Building the Kantorovich potential of four electrons on 12 sites of a Lieb lattice

A finite lattice model has four electrons, at most one per site. The sites are A (1,0), B (2,0), C (3,0), D (1,1), E (3,1), F (0,2), G (1,2), H (2,2), J (3,2), K (4,2), L (1,3), M (3,3):

    A B C
    D   E
  F G H J K
    L   M

The softened Coulomb pair energy 300/√(r² + 9) is rounded to w = 95, 90, 83, 80, 73, 71, 69, 64, 60 at squared distances r² = 1, 2, 4, 5, 8, 9, 10, 13, 16. The mean occupations are ρ = A 0.1, B 0.15, C 0.15, D 0.15, E 0.25, F 0.2, G 0.3, H 0.35, J 0.45, K 0.6, L 0.5, M 0.8. A plan is a mixture of configurations (lists of occupied sites) with these means, and V is the least mean repulsion of any plan. No quantum state with these occupations has less.

The pair energies are
   B  C  D  E  F  G  H  J  K  L  M
A 95 83 95 80 80 83 80 73 64 71 64
B    95 90 90 73 80 83 80 73 69 69
C       80 95 64 73 80 83 80 64 71
D          83 90 95 90 80 69 83 73
E             69 80 90 95 90 73 83
F                95 83 71 60 90 69
G                   95 83 71 95 80
H                      95 83 90 90
J                         95 80 95
K                            69 90
L                               83

Given any potential u on the sites, call a configuration's repulsion minus its sum of u its net energy. If c is the lowest of the 495 net energies, averaging gives V ≥ c + Σ u_i ρ_i. Start from u = 0. The lowest configurations are AFKM, CFKL, so V ≥ c = 80 + 64 + 64 + 60 + 69 + 90 = 427.

If every lowest configuration has at most k electrons in a set S, but ρ(S) > k, raising u on S by δ gains δ(ρ(S) − k), until a fuller configuration ties. Each step scans many sets for an S with a large gain. It lists the configurations that are lowest, then one that ties with them soonest and its present net energy.
1. S = DEGHJ has ρ = 1.5 but gets none from AFKM, CFKL. AEFK has 1 there, at 443, so δ = 16. Now u = (0, 0, 0, 16, 16, 0, 16, 16, 16, 0, 0, 0), c = 427, V ≥ 451.
2. S = GHJLM has ρ = 2.4 but gets at most 1 from AEFK, AFJK, AFKM, CDFK, CFGK, CFKL. ACLM has 2 there, at 436, so δ = 9. Now u = (0, 0, 0, 16, 16, 0, 25, 25, 25, 0, 9, 9), c = 418, V ≥ 463.6.
3. S = EHJKM has ρ = 2.45 but gets at most 2 from ACLM, AFJK, AFJM, AFKM, AGKM, AJKL, CFGK, CFGM, CFJL, CFKL, CGKL. EFJM has 3 there, at 482 − 16 − 25 − 9 = 432, so δ = 14. Now u = (0, 0, 0, 16, 30, 0, 25, 39, 39, 14, 9, 23), c = 390, V ≥ 469.9.
4. S = BCDEGHJKLM has ρ = 3.7 but gets at most 3 from AFJK, AFJM, AFKM, AGKM, AJKL, EFJM. CGJM has 4 there, at 485 − 25 − 39 − 23 = 398, so δ = 8. Now u = (0, 8, 8, 24, 38, 0, 33, 47, 47, 22, 17, 31), c = 366, V ≥ 475.5.
5. S = BCHKLM has ρ = 2.55 but gets at most 2 from AGKM, AJKL, CGJM, DEKL, DJKL, EFJM. BGKM has 3 there, at 463 − 8 − 33 − 22 − 31 = 369, so δ = 3. Now u = (0, 11, 11, 24, 38, 0, 33, 50, 47, 25, 20, 34), c = 360, V ≥ 477.15.
6. S = FGHJKLM has ρ = 3.2 but gets at most 3 from AGKM, AJKL, BGKM, CGJM, CHKL, DEKL, DJKL. FHJK has 4 there, at 487 − 50 − 47 − 25 = 365, so δ = 5. Now u = (0, 11, 11, 24, 38, 5, 38, 55, 52, 30, 25, 39), c = 345, V ≥ 478.15.
7. S = ELM has ρ = 1.55 but gets at most 1 from AGKM, AJKL, BGKM, CGJM, CHKL, DJKL, FHJK. AKLM has 2 there, at 441 − 30 − 25 − 39 = 347, so δ = 2. Now u = (0, 11, 11, 24, 40, 5, 38, 55, 52, 30, 27, 41), c = 343, V ≥ 479.25.
8. S = BHJLM has ρ = 2.25 but gets at most 2 from AGKM, AJKL, AKLM, BGKM, CGJM, CHKL, DJKL, EFHM, EGKL, EHKL. BHKL has 3 there, at 467 − 11 − 55 − 30 − 27 = 344, so δ = 1. Now u = (0, 12, 11, 24, 40, 5, 38, 56, 53, 30, 28, 42), c = 341, V ≥ 479.5.
9. S = HJKM has ρ = 2.2 but gets 2 from AJKL, AKLM, BGKM, BHKL, BJLM, BKLM, CGJM, CHKL, CHLM, DJKL, EFHM, EHKL. FHKM has 3 there, at 475 − 5 − 56 − 30 − 42 = 342, so δ = 1. Now u = (0, 12, 11, 24, 40, 5, 38, 57, 54, 31, 28, 43), c = 339, V ≥ 479.7.
10. S = EJKM has ρ = 2.1 but gets at most 2 from AJKL, AKLM, BGKM, BHKL, BJLM, BKLM, CGJM, CHKL, CHLM, DJKL, EFHM, EHKL, FHKM. EFJM has 3 there, at 482 − 40 − 5 − 54 − 43 = 340, so δ = 1. Now u = (0, 12, 11, 24, 41, 5, 38, 57, 55, 32, 28, 44), c = 337, V ≥ 479.8.
11. S = DGHLM has ρ = 2.1 but gets at most 2 from AJKL, AKLM, BGKM, BJLM, BKLM, CGJM, DJKL, EFHM, EFJM, EHKL, FHKM. CHLM has 3 there, at 478 − 11 − 57 − 28 − 44 = 338, so δ = 1. Now u = (0, 12, 11, 25, 41, 5, 39, 58, 55, 32, 29, 45), c = 335, V ≥ 479.9.
12. S = EJKM has ρ = 2.1 but gets at most 2 from AKLM, BGKM, BJLM, BKLM, CGJM, CHLM, DHKM, DJKL, EFHM, EGHM, EHKL, FHKM, GHKM. EFJM has 3 there, at 482 − 41 − 5 − 55 − 45 = 336, so δ = 1. Now u = (0, 12, 11, 25, 42, 5, 39, 58, 56, 33, 29, 46), c = 333, V ≥ 480.

No set is short now, yet the lowest configurations still can't be mixed into ρ. Maximizing over all potentials at once, a linear program, gives u = (−1, 11, 11, 25, 42, 7, 41, 58, 56, 33, 32, 47), c = 330 and V ≥ 480.05. Its lowest configurations do yield a plan, which attains that bound:
probability | configuration | repulsion | sum of u
0.15 | DJKL | 80 + 69 + 83 + 95 + 80 + 69 = 476 | 146
0.1 | AKLM | 64 + 71 + 64 + 69 + 90 + 83 = 441 | 111
0.1 | BKLM | 73 + 69 + 69 + 69 + 90 + 83 = 453 | 123
0.1 | CGJM | 73 + 83 + 71 + 83 + 80 + 95 = 485 | 155
0.1 | EFJM | 69 + 95 + 83 + 71 + 69 + 95 = 482 | 152
0.1 | EGHM | 80 + 90 + 83 + 95 + 80 + 90 = 518 | 188
0.1 | FHKM | 83 + 60 + 69 + 83 + 90 + 90 = 475 | 145
0.1 | GHKM | 95 + 71 + 80 + 83 + 90 + 90 = 509 | 179
0.05 | BJLM | 80 + 69 + 69 + 80 + 95 + 83 = 476 | 146
0.05 | CJLM | 83 + 64 + 71 + 80 + 95 + 83 = 476 | 146
0.05 | EHKL | 90 + 90 + 73 + 83 + 90 + 69 = 495 | 165
Hence V = 0.15·476 + 0.1·441 + 0.1·453 + 0.1·485 + 0.1·482 + 0.1·518 + 0.1·475 + 0.1·509 + 0.05·476 + 0.05·476 + 0.05·495 = 480.05, which is 102.22 below the mean field, Σ_{i<j} w_ij ρ_i ρ_j ≈ 582.27. Relative to that 102.22, the gap was 52% initially, 9.9% after step 3, 1.9% after step 6, 0.34% after step 9 and 0.049% after step 12.